Anticommutation bounds for the Kitaev model in a field on a ring of 16

With Pauli matrices X, Y, Z on 16 sites, H is the sum of
−3XᵢXⱼ on i–j = 1–16, 2–3, 4–5, 6–7, 9–10, 11–12
−YᵢYⱼ on i–j = 3–4, 5–6, 8–9, 13–14, 15–16
−2ZᵢZⱼ on i–j = 1–2, 7–8, 10–11, 12–13, 14–15
−2Zᵢ on every site
Bound its lowest eigenvalue E₀.

Bounds, including those on the stars' eigenvalues, are rounded outwards (lower ones down, upper ones up). Percentages come from the printed bounds.

The 32 terms alone give E₀ ≥ −6×3 − 5×1 − 21×2 = −65. If strings P anticommute in pairs, (Σ cP)² = Σ c². Split H into such groups, and add up their minima:
  −3X₁X₁₆ − Y₁₅Y₁₆ − 2Z₁₆ ≥ −√14
  −3X₂X₃ − 2Z₂ ≥ −√13
  −3X₄X₅ − Y₃Y₄ − 2Z₄ ≥ −√14
  −3X₆X₇ − Y₅Y₆ − 2Z₆ ≥ −√14
  −3X₉X₁₀ − Y₈Y₉ − 2Z₉ ≥ −√14
  −3X₁₁X₁₂ − 2Z₁₁ ≥ −√13
  −Y₁₃Y₁₄ − 2Z₁₃ ≥ −√5
  the 14 terms left, one by one, ≥ −28
So E₀ ≥ −4×√14 − 2×√13 − √5 − 14×2 ≥ −52.414.

Halving some terms between two groups does better:
  −1.5X₁X₁₆ − 0.5Y₁₅Y₁₆ − 2Z₁₆ ≥ −√6.5
  −1.5X₁X₁₆ − 2Z₁Z₂ ≥ −2.5
  −1.5X₂X₃ − 0.5Y₃Y₄ − 2Z₃ ≥ −√6.5
  −1.5X₂X₃ − 2Z₂ ≥ −2.5
  −1.5X₄X₅ − 0.5Y₃Y₄ − 2Z₄ ≥ −√6.5
  −1.5X₄X₅ − 0.5Y₅Y₆ − 2Z₅ ≥ −√6.5
  −1.5X₆X₇ − 0.5Y₅Y₆ − 2Z₆ ≥ −√6.5
  −1.5X₆X₇ − 2Z₇Z₈ ≥ −2.5
  −1.5X₉X₁₀ − 0.5Y₈Y₉ − 2Z₉ ≥ −√6.5
  −1.5X₉X₁₀ − 2Z₁₀Z₁₁ ≥ −2.5
  −1.5X₁₁X₁₂ − 2Z₁₂Z₁₃ ≥ −2.5
  −1.5X₁₁X₁₂ − 2Z₁₁ ≥ −2.5
  −0.5Y₈Y₉ − 2Z₈ ≥ −√4.25
  −0.5Y₁₃Y₁₄ − 2Z₁₄Z₁₅ ≥ −√4.25
  −0.5Y₁₃Y₁₄ − 2Z₁₄ ≥ −√4.25
  −0.5Y₁₅Y₁₆ − 2Z₁₅ ≥ −√4.25
  the 5 terms left, one by one, ≥ −10
So E₀ ≥ −6×√6.5 − 6×2.5 − 4×√4.25 − 5×2 ≥ −48.544.

Or split H into stars, each with the field on a site and half of each of its bonds. Their lowest eigenvalues are at least −3.355 for {1,2,7,10,11,12}, −2.55 for {3,4,5,6,9,16} and −3.042 for {8,13,14,15}, so E₀ ≥ −47.598.

From above, take a stabilizer state with Z₁ = Z₂ = Z₃ = Z₄ = Z₅ = Z₆ = Z₇ = Z₈ = Z₉ = Z₁₀ = Z₁₁ = Z₁₂ = Z₁₃ = Z₁₄ = Z₁₅ = Z₁₆ = +1. Then Z₁Z₂ = Z₁·Z₂ = +1, Z₇Z₈ = Z₇·Z₈ = +1, Z₁₀Z₁₁ = Z₁₀·Z₁₁ = +1, Z₁₂Z₁₃ = Z₁₂·Z₁₃ = +1 and Z₁₄Z₁₅ = Z₁₄·Z₁₅ = +1. The other 11 terms average 0, as each anticommutes with one of these (X₁X₁₆ with Z₁, X₂X₃ with Z₂, X₄X₅ with Z₄, X₆X₇ with Z₆, X₉X₁₀ with Z₉, X₁₁X₁₂ with Z₁₁, Y₃Y₄ with Z₃, Y₅Y₆ with Z₅, …). So E₀ ≤ −21×2 = −42.

A Lanczos vector on 65,536 states certifies E₀ ≤ −46.81930. Relative to that upper bound, the groups are 3.7% off, the stars 1.7% and the stabilizer state 10%. A moment bound minimizes ⟨H⟩ requiring only ⟨O†O⟩ ≥ 0, for O in the span of 1 and:
  the 48 single Paulis (182 moments after symmetry): E₀ ≥ −48.451, 3.5% off
  the 32 terms, knowing only which anticommute (Lovász): E₀ ≥ −47.302, 1.0% off
  the terms, with their true products (475 moments, 0.1 s): E₀ ≥ −46.969, 0.32% off
  + all strings on a site or bond (1670 moments, 2 s): E₀ ≥ −46.8198, 0.0011% off
  + products of touching terms (2022 moments, 4 s): E₀ ≥ −46.8194, <0.001% off

Uncertified means of each type of term:
term | Lovász | last relaxation | a ground state
XX | 0.490 | 0.460 | 0.460
YY | 0.203 | 0.156 | 0.156
ZZ | 0.906 | 0.884 | 0.884
Z | 0.887 | 0.904 | 0.904